Stretching zero-point energy of 1,2-difluorodisilane

Consider the 7 bonds of 1,2-difluorodisilane (SMILES F[SiH2][SiH2]F), with the dihedral F–Si–Si–F near 180°, leaving out all other motion: 1 and 2 are Si–F (1.637 Å, a = 1.76 Å⁻¹); 3 is Si–Si (2.357 Å, a = 1.19 Å⁻¹); 4, 5, 6 and 7 are Si–H (1.490 Å, a = 1.47 Å⁻¹). With Δrᵢ a bond's extension and aᵢ its Morse parameter, let xᵢ = aᵢΔrᵢ ∈ ℝ, pᵢ = −i∂/∂xᵢ and yᵢ = 1 − exp(−xᵢ). Wilson's kinetic matrix and B3LYP/def2-SVP force constants, rounded and without couplings under 0.4%, give symmetric matrices g and f. In cm⁻¹, H = p·gp + y·fy, with

p·gp = 4.62(p₁² + p₂²) + 1.71p₃² + 37.4(p₄² + p₅² + p₆² + p₇²) − 0.74(p₁p₃ + p₂p₃) − 0.99(p₁p₄ + p₁p₅ + p₂p₆ + p₂p₇) − 0.78(p₃p₄ + p₃p₅ + p₃p₆ + p₃p₇) − 0.86(p₄p₅ + p₆p₇),
y·fy = 42200(y₁² + y₂²) + 29900y₃² + 33400(y₄² + y₅² + y₆² + y₇²) + 730y₁y₂ + 1600(y₁y₃ + y₂y₃) + 1100(y₁y₄ + y₁y₅ + y₂y₆ + y₂y₇) + 530(y₁y₆ + y₁y₇ + y₂y₄ + y₂y₅) + 410(y₃y₄ + y₃y₅ + y₃y₆ + y₃y₇) + 510(y₄y₅ + y₆y₇).

Bound its lowest eigenvalue E. All claims are about this model, not about experiment.

Bounds, including any figure marked "at least", are rounded outwards (lower ones down, upper ones up); within lower bounds, ε and d·η/2 are rounded up, and the bonds' energies down. The percentages below come from the printed numbers.

Uncoupled, each bond would be a Morse oscillator with energy √(gᵢᵢfᵢᵢ) − gᵢᵢ/4, in all 2·440.392 + 225.690 + 4·1108.308 = 5539.706. Since |2gᵢⱼpᵢpⱼ| ≤ ε(gᵢᵢpᵢ² + gⱼⱼpⱼ²) for ε = |gᵢⱼ|/√(gᵢᵢgⱼⱼ), and likewise for f, paying for the cross terms leaves the shares (0.792, 0.792, 0.54, 0.901, 0.901, 0.901, 0.901) of the gᵢᵢ and (0.922, 0.922, 0.926, 0.962, 0.962, 0.962, 0.962) of the fᵢᵢ. So E ≥ 2·376.4 + 159.66 + 4·1032.11 = 5040.9, and with one quantum in bond 3 the next level is at least 5358.84.

Completing a square with any vector field F(x) gives p·gp ≥ div F − F·g⁻¹F. Take F = N(y − η) for a matrix N with diagonal d, so that div F = Σdᵢ(1 − yᵢ), and put η = f⁻¹d/2. What remains is a quadratic form, and

E ≥ tr N − d·η/2 whenever f − Nᵀg⁻¹N ⪰ 0.

For N = diag(406.2, 406.2, 146.8, 1092.7, 1092.7, 1092.7, 1092.7) that matrix has the pivots 5690, 5670, 14800, 1020, 720, 793, 7.44, and E ≥ 5330 − 37.05. The choice N = √(gf) makes the matrix vanish. Its trace is half the sum of the harmonic frequencies 440.3, 877.9, 887.7, 2229.9, 2230.9, 2239.5, 2239.5, which before their rounding is at least 5572.922. It has d = (440.28, 440.28, 222.64, 1117.43, 1117.43, 1117.43, 1117.43) and η = (0.00448, 0.00448, 0.00303, 0.0165, 0.0165, 0.0165, 0.0165), whose unrounded values give d·η/2 ≤ 39.130.

From above, take the product of exp(−bᵢ(1 − mᵢ)xᵢ + bᵢyᵢ), with b = (95.57, 95.57, 132.2, 29.88, 29.88, 29.88, 29.88) and means ⟨y⟩ = m = (0.0045, 0.0045, 0.00309, 0.0165, 0.0165, 0.0165, 0.0165). Its energy is 2750.37 (kinetic) + 2751.03 (variances) + 39.27 (m·fm). Ritz's method multiplies it by polynomials in y. Each distance below is to the best opposite bound, 5533.792 or 5533.807, relative to the anharmonic correction 39.130.

method | bound | distance | time
N diagonal | ≥ 5292.95 | 616% | 40 ms
N on bonds that meet (31 entries) | ≥ 5523.8 | 26% | 80 ms
N full (49 entries) | ≥ 5533.792 | 0.038% | 40 ms
degree 0 (1 function) | ≤ 5540.7 | 18% | 60 ms
degree 2 (36 functions) | ≤ 5533.92 | 0.33% | 70 ms
degree 4 (330 functions) | ≤ 5533.809 | 0.043% | 80 ms
degree 6 (1716 functions) | ≤ 5533.807 | 0.038% | 200 ms

Temple's inequality cannot start, since 5358.84 is 175 below the trial energy. So 5533.792 ≤ E ≤ 5533.807 for 1,2-difluorodisilane, and the uncoupled value is too high by at least 5.8.

Forcing some entries of N to zero, and maximizing its trace again, shows what the 5 kinds of pair with the largest |NᵢⱼNⱼᵢ| are worth; the loss is the fall in the lower bound. Couplings are relative to the geometric mean of the diagonal, and the correlation of the y's is the Ritz state's.

pairs | bonds | in g | in f | correlation | loss
(1,3) (2,3) | Si–F, Si–Si | −0.132 | 0.023 | −0.074 | 51
(3,4) (3,5) (3,6) (3,7) | Si–Si, Si–H | −0.049 | 0.006 | −0.021 | 43
(1,4) (1,5) (2,6) (2,7) | Si–F, Si–H | −0.038 | 0.015 | −0.024 | 46
(4,5) (6,7) | Si–H, Si–H | −0.011 | 0.008 | −0.009 | 8.9
(1,6) (1,7) (2,4) (2,5) | Si–F, Si–H | 0 | 0.007 | −0.003 | 9.0

For other masses, recalculate the full N, and the Ritz value at degree 6 with b and m adapted to the new g. A deuteron on bond 4 makes g₄₄ = 19.34 and 5223.797 ≤ E ≤ 5223.812.

Gaps and ratios use the printed bounds unless stated. Intermediate decimals and uncertified values are each rounded from full precision. The final lower bound is that of the full N, kept to eight decimals.